Two equal rooms joined by two doors

The hard box 0 < x < 14, 0 < y < 11 has a thin hard wall at x = 7, open for 0 < y < 7 and 8 < y < 9. Bound the lowest levels of the continuum −∇².

Bounds, including those on the lowest level's shift, are rounded outwards (lower ones down, upper ones up). Gaps and the shift come from the printed numbers.

Without the wall, the first levels are 317π²/23716 = 0.1319 and 170π²/5929 = 0.2830. With the doors shut, the first is 170π²/5929 = 0.2830. At energy E, the mode sin qy with q = mπ/11 has κ = √(q² − E), and with unit value at the wall and zero at both ends, its slope drops there by D = 2κ coth 7κ.

Weinstein's method lowers the levels by relaxing ψ = 0 on the wall to the single condition ∫gψ dy = 0. Take g = 12 on (7, 7.25), 4 on (7.25, 7.75), 5 on (7.75, 8), 4 on (9, 9.25) and 1 on (9.25, 11), so that G = ∫g sin qy dy = [12 cos(7q) − 8 cos(29q/4) + cos(31q/4) − 5 cos(8q) + 4 cos(9q) − 3 cos(37q/4) − cos(11q)]/q. At E = 0.175:

m | κ | D | G | G²/D ≤
1 | 0.30567i | −0.3909 | 6.275 | −100.7
2 | 0.38893 | 0.7846 | −7.114 | 64.6
3 | 0.74773 | 1.496 | 2.391 | 3.9
4 | 1.063 | 2.126 | 2.800 | 3.7
5 | 1.3653 | 2.731 | −3.411 | 4.3
6 | 1.6617 | 3.323 | −0.591 | 0.2
7 | 1.955 | 3.910 | 4.568 | 5.4
8 | 2.246 | 4.492 | −4.233 | 4.0
9 | 2.536 | 5.072 | −0.026 | 0.1
10 | 2.825 | 5.650 | 3.867 | 2.7

The later terms add at most 9.8, for a total of at most −2. A negative total means that the constraint removes the one level below E, so λ₁ ≥ 0.175. From above, let ψ solve −∇²ψ = Eψ in each room. Across the doors it is piecewise linear, with 0 at the ends and 6 at 3.5, 3 at 6.5 and 1 at 8.5. Its transform is F = [19/7 sin(7q/2) + 5 sin(13q/2) − 6 sin(7q) − 2 sin(8q) + 4 sin(17q/2) − 2 sin(9q)]/q². At E = 0.182:

m | κ | D | F | F²D ≤
1 | 0.31691i | −0.4794 | 20.226 | −196.1
2 | 0.3798 | 0.7671 | 12.689 | 123.6
3 | 0.7430 | 1.486 | −1.217 | 2.3
4 | 1.060 | 2.120 | −2.775 | 16.4
5 | 1.363 | 2.726 | 0.464 | 0.6
6 | 1.6596 | 3.319 | −0.413 | 0.6
7 | 1.953 | 3.906 | −0.963 | 3.7
8 | 2.2446 | 4.489 | 1.804 | 14.7
9 | 2.5347 | 5.069 | 0.282 | 0.5
10 | 2.824 | 5.648 | −1.340 | 10.2

The later terms add at most 18.9, for a total of at most −4.6. This has the sign of ∫|∇ψ|² − Eψ², so λ₁ ≤ 0.182. With several functions of each kind the sums become matrices, whose negative eigenvalues count the levels. The first row below starts afresh, with a constant g on each piece of wall and a single hat function in each door, and later rows subdivide these, most finely near the wall's tips. Levels that the first row already fixes to within 0.05% are left out.

functions g, ψ | λ₁ | λ₃ | λ₅ | λ₁'s gap/shift | time
2, 2 | 0.173 to 0.193 | 0.437 to 0.453 | 0.604 to 0.641 | 19% | 0.1 s
8, 6 | 0.1759 to 0.1802 | 0.4398 to 0.4491 | 0.6082 to 0.6172 | 4.1% | 0.2 s
15, 14 | 0.17657 to 0.17730 | 0.4402 to 0.4415 | 0.6094 to 0.6109 | 0.69% | 0.2 s
32, 32 | 0.176769 to 0.176846 | 0.4403 to 0.4405 | 0.6098 to 0.6100 | 0.073% | 0.5 s

The shift of λ₁ from the shut room is 0.1061 to 0.1063, and the table divides by the first. This shift is also the splitting from the lowest odd state, since that ignores the doors.